Sharing out the kinetic energy in H₆⁵⁺ as a piece of the triangular lattice

Nuclei 1–6, each of charge 1, are fixed in the xy plane at (0,0), (1,1), (2,2), (3,1), (5,1) and (6,0), with x in units of 0.6 and y in units of 0.6√3. An electron in ℝ³, at distances r₁, …, r₆ from them, has H = −½Δ − 1/r₁ − … − 1/r₆ in atomic units. How well do fragments of fewer than 6 nuclei bound its ground energy E from below?

Bounds are rounded outwards (lower ones down, upper ones up). Gaps, and the percentages of them closed, come from the printed bounds.

The point group is Cs, and no two sites are equivalent. The distances are
site | to 1 | to 2 | to 3 | to 4 | to 5 | to 6
1 | 0 | 1.2 | 2.4 | 2.08 | 3.17 | 3.6
2 | 1.2 | 0 | 1.2 | 1.2 | 2.4 | 3.17
3 | 2.4 | 1.2 | 0 | 1.2 | 2.08 | 3.17
4 | 2.08 | 1.2 | 1.2 | 0 | 1.2 | 2.08
5 | 3.17 | 2.4 | 2.08 | 1.2 | 0 | 1.2
6 | 3.6 | 3.17 | 3.17 | 2.08 | 1.2 | 0

If H is an average of Hamiltonians with charges on fewer sites, E is at least the average of their ground energies, since H's ground state is a trial state for each of these fragments. Single atoms do best with charge 6 each and the weights 1/6, 1/6, 1/6, 1/6, 1/6 and 1/6, which gives E ≥ −18. For more sites, a search with linear programs picks weights, and charges in steps of 0.5. Beyond pairs it skips some sets of sites, favouring the most spread out. Pairs are certified in spheroidal coordinates, larger fragments by Birman–Schwinger.

With nearest-neighbour pairs:
−½Δ − 3/r₁ − 3/r₂ (sites 1.2 apart) ≥ −7.520, weight 1/3
−½Δ − 3/r₃ − 3/r₄ (sites 1.2 apart) ≥ −7.520, weight 1/3
−½Δ − 3/r₅ − 3/r₆ (sites 1.2 apart) ≥ −7.520, weight 1/3
The charges add up: (1/3)(3) = 1 on {1}; (1/3)(3) = 1 on {2}; (1/3)(3) = 1 on {3}; (1/3)(3) = 1 on {4}; (1/3)(3) = 1 on {5}; (1/3)(3) = 1 on {6}. So E ≥ −(1/3)(7.520) − (1/3)(7.520) − (1/3)(7.520) ≥ −7.520.

With all pairs:
−½Δ − 3/r₁ − 3/r₄ (sites 2.08 apart) ≥ −6.034, weight 1/3
−½Δ − 3/r₂ − 3/r₅ (sites 2.4 apart) ≥ −5.794, weight 1/3
−½Δ − 3/r₃ − 3/r₆ (sites 3.17 apart) ≥ −5.453, weight 1/3
The charges add up: (1/3)(3) = 1 on {1}; (1/3)(3) = 1 on {2}; (1/3)(3) = 1 on {3}; (1/3)(3) = 1 on {4}; (1/3)(3) = 1 on {5}; (1/3)(3) = 1 on {6}. So E ≥ −(1/3)(6.034) − (1/3)(5.794) − (1/3)(5.453) ≥ −5.761.

With triples:
−½Δ − 2/r₁ − 2/r₃ − 2/r₅ (sites 2.4, 3.17, 2.08 apart) ≥ −3.937, weight 1/2
−½Δ − 2/r₂ − 2/r₄ − 2/r₆ (sites 1.2, 3.17, 2.08 apart) ≥ −4.871, weight 1/2
The charges add up: (1/2)(2) = 1 on {1}; (1/2)(2) = 1 on {2}; (1/2)(2) = 1 on {3}; (1/2)(2) = 1 on {4}; (1/2)(2) = 1 on {5}; (1/2)(2) = 1 on {6}. So E ≥ −(1/2)(3.937) − (1/2)(4.871) ≥ −4.404.

With quadruples:
−½Δ − 1/r₁ − 1.5/r₂ − 2/r₄ − 0.5/r₆ (sites 1.2, 2.08, 3.6, 1.2, 3.17, 2.08 apart) ≥ −4.200, weight 1/5
−½Δ − 2/r₁ − 1.5/r₃ − 1.5/r₄ − 2/r₆ (sites 2.4, 2.08, 3.6, 1.2, 3.17, 2.08 apart) ≥ −4.414, weight 4/15
−½Δ − 2/r₁ − 1.5/r₄ − 1.5/r₅ − 0.5/r₆ (sites 2.08, 3.17, 3.6, 1.2, 2.08, 1.2 apart) ≥ −3.747, weight 2/15
−½Δ − 1.5/r₂ − 1.5/r₃ − 2/r₅ − 0.5/r₆ (sites 1.2, 2.4, 3.17, 2.08, 3.17, 1.2 apart) ≥ −3.895, weight 1/5
−½Δ − 2/r₂ − 1.5/r₃ − 2/r₅ − 1/r₆ ≥ −4.678, weight 1/5
The charges add up: (1/5)(1) + (4/15)(2) + (2/15)(2) = 1 on {1}; (1/5)(1.5) + (1/5)(1.5) + (1/5)(2) = 1 on {2}; (4/15)(1.5) + (1/5)(1.5) + (1/5)(1.5) = 1 on {3}; (1/5)(2) + (4/15)(1.5) + (2/15)(1.5) = 1 on {4}; (2/15)(1.5) + (1/5)(2) + (1/5)(2) = 1 on {5}; (1/5)(0.5) + (4/15)(2) + (2/15)(0.5) + (1/5)(0.5) + (1/5)(1) = 1 on {6}. So E ≥ −(1/5)(4.200) − (4/15)(4.414) − (2/15)(3.747) − (1/5)(3.895) − (1/5)(4.678) ≥ −4.232.

All 6 nuclei together, with 9 Sturmian shells each, give −3.873 ≤ E ≤ −3.860 in 1.8 s. Gaps are measured from −3.860.
fragments | site sets tried | lower | gap/(−E) | previous gap closed | added time
atoms | 6 | −18 | 366% | – | –
nearest-neighbour pairs | 6 | −7.520 | 95% | 74% | 0.2 s
all pairs | 15 | −5.761 | 49% | 48% | 0.3 s
triples | 9 | −4.404 | 14% | 71% | 13 s
quadruples | 7 | −4.232 | 9.6% | 32% | 36 s

By weight, the chosen pairs are 2.55 apart, against 2.09 over all 15 pairs. Searching again without one pair takes −5.761 to −5.874 for {1,4}, −5.841 for {2,5} and −5.841 for {3,6}. The pair bound lets each fragment choose its own state, with these uncertified moments:
state | ⟨−½Δ⟩ | ⟨1/r⟩ at 1 | ⟨1/r⟩ at 2 | ⟨1/r⟩ at 3 | ⟨1/r⟩ at 4 | ⟨1/r⟩ at 5 | ⟨1/r⟩ at 6
{1,4}, charges 3, 3 | 4.17 | 1.70 | – | – | 1.70 | – | –
{2,5}, charges 3, 3 | 4.30 | – | 1.68 | – | – | 1.68 | –
{3,6}, charges 3, 3 | 4.46 | – | – | 1.65 | – | – | 1.65
all 6 | 1.1 | 0.562 | 1.04 | 0.937 | 1.27 | 0.709 | 0.438
On average they pay 4.31 of kinetic energy for 10.1 of attraction, where the real state pays 1.1 for 5.0.

The nuclei repel by at least 8.499, so the −7.520 from nearest-neighbour pairs, unlike the atoms' bound, puts this geometry above −0.5, the energy of hydrogen and 5 distant bare nuclei.